Low levels of the Cornell potential for bottom–charm mesons, bounded by tangent power laws

In the continuum in three dimensions, H = −0.4∇² + V(r), in GeV and GeV⁻¹, for a reduced mass of 1.25, with V(r) = −0.6/r + 0.2r. A level (n,ℓ) has n radial nodes and angular momentum ℓ. Bound (0,0), (0,1), (0,2), (1,1), (0,3), (1,2), (0,4), (2,1) and (3,0), with errors relative to each level's kinetic energy.

Bounds are rounded outwards (lower ones down, upper ones up). Errors and gaps come from the printed numbers.

Here V′ = 0.6/r² + 0.2 is positive, and V″ = −1.2/r³. If V is a convex function of h(r), each tangent c + a h lies below V and bounds every level from below, by min–max. Concavity gives upper bounds. Any contact radius t is valid. The tables round the best t, and give the tangent's a and c, the level in the potential a h, and the bound that results. Errors are measured from the middle of the node count's intervals, in the last table.

For h = −1/r, rV″ + 2V′ = 0.4 is positive, so V is convex in h. Then a = 0.6 + 0.2t² and c = 0.4t. The Coulomb levels give E ≥ c − 0.625a²/N², with N = n + ℓ + 1. This is best where t³V′ = 0.6t + 0.2t³ equals 0.8N².
level | N | t | a | c | level of a h | lower | error
(0,0) | 1 | 1 | 0.8000 | 0.4000 | −0.4000 | 0.000 | 19%
(0,1) | 2 | 2.1 | 1.482 | 0.8400 | −0.3432 | 0.496 | 22%
(0,2) | 3 | 3 | 2.400 | 1.2000 | −0.4000 | 0.800 | 18%
(1,1) | 3 | 3 | 2.400 | 1.2000 | −0.4000 | 0.800 | 46%
(0,3) | 4 | 3.8 | 3.488 | 1.5200 | −0.4752 | 1.044 | 15%
(1,2) | 4 | 3.8 | 3.488 | 1.5200 | −0.4752 | 1.044 | 40%
(0,4) | 5 | 4.4 | 4.472 | 1.7600 | −0.5000 | 1.260 | 12%
(2,1) | 4 | 3.8 | 3.488 | 1.5200 | −0.4752 | 1.044 | 59%
(3,0) | 4 | 3.8 | 3.488 | 1.5200 | −0.4752 | 1.044 | 72%

For h = r², rV″ − V′ = −1.8/r² − 0.2 is negative, so V is concave in h. Then a = 0.3/t³ + 0.1/t and c = 0.1t − 0.9/t. The oscillator gives E ≤ c + M√(0.4a), with M = 4n + 2ℓ + 3. This is best where t³V′ = 0.6t + 0.2t³ equals 0.2M².
level | M | t | a | c | level of a h | upper | error
(0,0) | 3 | 1.61 | 0.133998 | −0.3980 | 0.6945 | 0.297 | 47%
(0,1) | 5 | 2.6 | 0.0555303 | −0.08615 | 0.74519 | 0.660 | 20%
(0,2) | 7 | 3.4 | 0.037045 | 0.0753 | 0.8521 | 0.928 | 12%
(1,1) | 9 | 4.1 | 0.02874 | 0.1905 | 0.9650 | 1.156 | 27%
(0,3) | 9 | 4.1 | 0.02874 | 0.1905 | 0.9650 | 1.156 | 8.3%
(1,2) | 11 | 4.7 | 0.024166 | 0.27851 | 1.08150 | 1.361 | 20%
(0,4) | 11 | 4.7 | 0.024166 | 0.27851 | 1.08150 | 1.361 | 6.5%
(2,1) | 13 | 5.3 | 0.020883 | 0.3602 | 1.1881 | 1.549 | 27%
(3,0) | 15 | 5.9 | 0.018410 | 0.4375 | 1.2872 | 1.725 | 34%

For h = r, V″ = −1.2/r³ is negative, so V is concave in h. Then a = 0.6/t² + 0.2 and c = −1.2/t. By scaling, E ≤ c + 0.4ε(2.5a)^(2/3), where ε is a node-count bound for −∇² + r.
level | ε | t | a | c | level of a h | upper | error
(0,0) | 2.3382 | 1.47 | 0.47766 | −0.8163 | 1.0527 | 0.237 | 34%
(0,1) | 3.3613 | 2.5 | 0.29600 | −0.4800 | 1.1000 | 0.620 | 10%
(0,2) | 4.2482 | 3.3 | 0.25510 | −0.3636 | 1.2590 | 0.896 | 4.5%
(1,1) | 4.8845 | 3.9 | 0.23945 | −0.3077 | 1.3878 | 1.081 | 12%
(0,3) | 5.051 | 4 | 0.23750 | −0.3000 | 1.4273 | 1.128 | 2.5%
(1,2) | 5.6298 | 4.5 | 0.22963 | −0.2667 | 1.5555 | 1.289 | 6.3%
(0,4) | 5.7945 | 4.7 | 0.227162 | −0.25532 | 1.58950 | 1.3342 | 1.5%
(2,1) | 6.2077 | 5 | 0.22400 | −0.240000 | 1.687004 | 1.448 | 10%
(3,0) | 6.7868 | 5.5 | 0.21983 | −0.2182 | 1.8214 | 1.604 | 15%

A validated node count gives the true levels. They are shown with the gap between the best bounds above, the uncertified kinetic energy and mean radius, and the local power 1 + rV″/V′ there:
level | E between | envelope gap | ⟨T⟩ | ⟨r⟩ | power
(0,0) | 0.0863 and 0.0864 | 53% | 0.449 | 1.34 | −0.25
(0,1) | 0.5809 and 0.5810 | 32% | 0.387 | 2.42 | 0.32
(0,2) | 0.8766 and 0.8767 | 22% | 0.428 | 3.26 | 0.56
(1,1) | 1.0244 and 1.0245 | 58% | 0.486 | 3.78 | 0.65
(0,3) | 1.1159 and 1.1160 | 18% | 0.480 | 3.99 | 0.68
(1,2) | 1.2555 and 1.2556 | 46% | 0.531 | 4.47 | 0.74
(0,4) | 1.32645 and 1.32646 | 14% | 0.533 | 4.65 | 0.76
(2,1) | 1.3897 and 1.3898 | 69% | 0.584 | 4.93 | 0.78
(3,0) | 1.5083 and 1.5084 | 87% | 0.642 | 5.38 | 0.81

Of the eight steps between these levels in order of energy, the envelopes prove (0,0) < (0,1) and (0,1) < (0,2). Convexity in −1/r itself (Baumgartner–Grosse–Martin) puts (1,1) above (0,2), (1,2) above (0,3), (2,1) above (1,2) and (3,0) above (2,1), in fact by 0.15, 0.14, 0.13 and 0.12. Concavity in r² puts (1,1) below (0,3) and (1,2) below (0,4), in fact by 0.092 and 0.071.